12 repelling beads joined by 20 springs

Classical beads a to l move in a plane. Each of the springs ab, aj, bc, bh, bk, cd, ch, cl, de, dg, dl, ef, fg, fh, fi, hi, ij, il, jk, jl has the energy r²/2, and each of the 66 pairs of beads adds 1/r, r being their distance. Springs can cross. Enclose the lowest energy E₀.

Bounds are rounded outwards (lower ones down, upper ones up), the best c down, and energies in other dimensions up. Unless stated otherwise, gaps come from the printed bounds, and shares of the gap are rounded so that they add up.

For any w > 0, 1/r ≥ m(w) − wr²/2 with m = (3/2)w^(1/3), and equality at w = 1/r³. Giving each pair a weight w leaves Σ m(w) plus a quadratic form in the positions, with the matrix Ω = L − L(w), where L is the springs' graph Laplacian and L(w) that of the weights. So Ω ⪰ 0 proves E₀ ≥ Σ m(w).

Equal weights. The degrees are 2, 4, 4, 4, 2, 4, 2, 4, 4, 4, 2, 4, and det(λ − L) = λ(λ − 2)³(λ − 6)²(λ² − 6λ + 4)(λ² − 8λ + 14)². Its lowest nonzero root, 0.76393, must cover the eigenvalue 12w of L(w), so w = 0.06366 (rounded down) and E₀ ≥ 39.52.

Paths. There are 20, 34, 8, 4 pairs at graph distances D = 1, 2, 3, 4. Try w = c/D³. By Cauchy–Schwarz a pair's r² is at most D times the sum of r² along a shortest path, so it loads each spring there by c/D², shared equally among such paths. The loads, divided by c, are
bc bh cd dl fh fi ij jl: 1 + 4/4 + 2/9 + 1/16 = 2.2847
ab aj bk de dg ef fg jk: 1 + 3/4 + 1/9 + 1/16 = 1.9236
ch cl hi il: 1 + 3/4 = 1.75
Loads up to 1 keep Ω ⪰ 0, so c ≈ 0.4377. The unrounded c gives m ≈ 1.1389, 0.5694, 0.3796, 0.2847 and E₀ ≥ 46.31. Testing Ω directly allows c = 0.502, for 48.48.

Free weights. E is convex in the Gram matrix of the beads, so its minimum in 11 dimensions is easy to find, and its unrounded distances give the best w, here rounded down.
pairs | D | r | w | m | r in 2D
ab aj bk de dg ef fg jk | 1 | 1.299 | 0.456 | 1.1546 | 1.00–1.63
bc bh cd dl fh fi ij jl | 1 | 1.414 | 0.353 | 1.0601 | 1.20–1.81
ch cl hi il | 1 | 1.161 | 0.639 | 1.2920 | 1.05–1.09
ac ah ai al ce cg ck eh ei el gh gi gl hk ik kl | 2 | 2.366 | 0.0755 | 0.6340 | 2.06–2.88
ak eg | 2 | 1.409 | 0.357 | 1.0641 | 1.15
bd bf dj fj | 2 | 2.758 | 0.0476 | 0.5436 | 2.54–3.01
bi bl cf cj dh di fl hj | 2 | 1.914 | 0.142 | 0.7826 | 1.14–2.14
bj df | 2 | 1.435 | 0.338 | 1.0449 | 1.30
ci hl | 2 | 1.642 | 0.226 | 0.9137 | 0.79–1.98
ad af be bg dk ej fk gj | 3 | 3.532 | 0.0226 | 0.4241 | 3.58–3.98
ae ag ek gk | 4 | 4.324 | 0.0123 | 0.3463 | 4.63–4.89
Ω has the diagonal 0.359, 1.62, 1.204, 1.62, 0.359, 1.62, 0.359, 1.204, 1.204, 1.62, 0.359, 1.204, and exact elimination finds only the positive pivots 0.359, 0.796, 0.832, 1.18, 0.152, 0.411, 0.004, 0.009, 0.01, 0.02, 0.002. So E₀ ≥ 52.28. Weights of 14 digits (0.01 s) give 52.31, and with the best of 150 descents in 2D,
52.31 ≤ E₀ ≤ 54.41.

Relative to the upper bound, the gap is 27% with equal weights, 15% with paths, 11% with the best c and 3.9% with free weights. The relaxed optimum spans 5 dimensions (numerically), with Σx² = 24.3, 2.38, 2.38, 0.993, 0.993 along its principal axes. The trial has Σx² = 30.4, 4.97. Of the gap, from unrounded values, 4.8% is the quadratic form Ω, and the tangents lose 95.2%, led by the rows of ci (22.1%), ab (21.9%) and bi (19.7%). The best energies found in 1D (65.29) and in 3D (52.38) obey the same bound.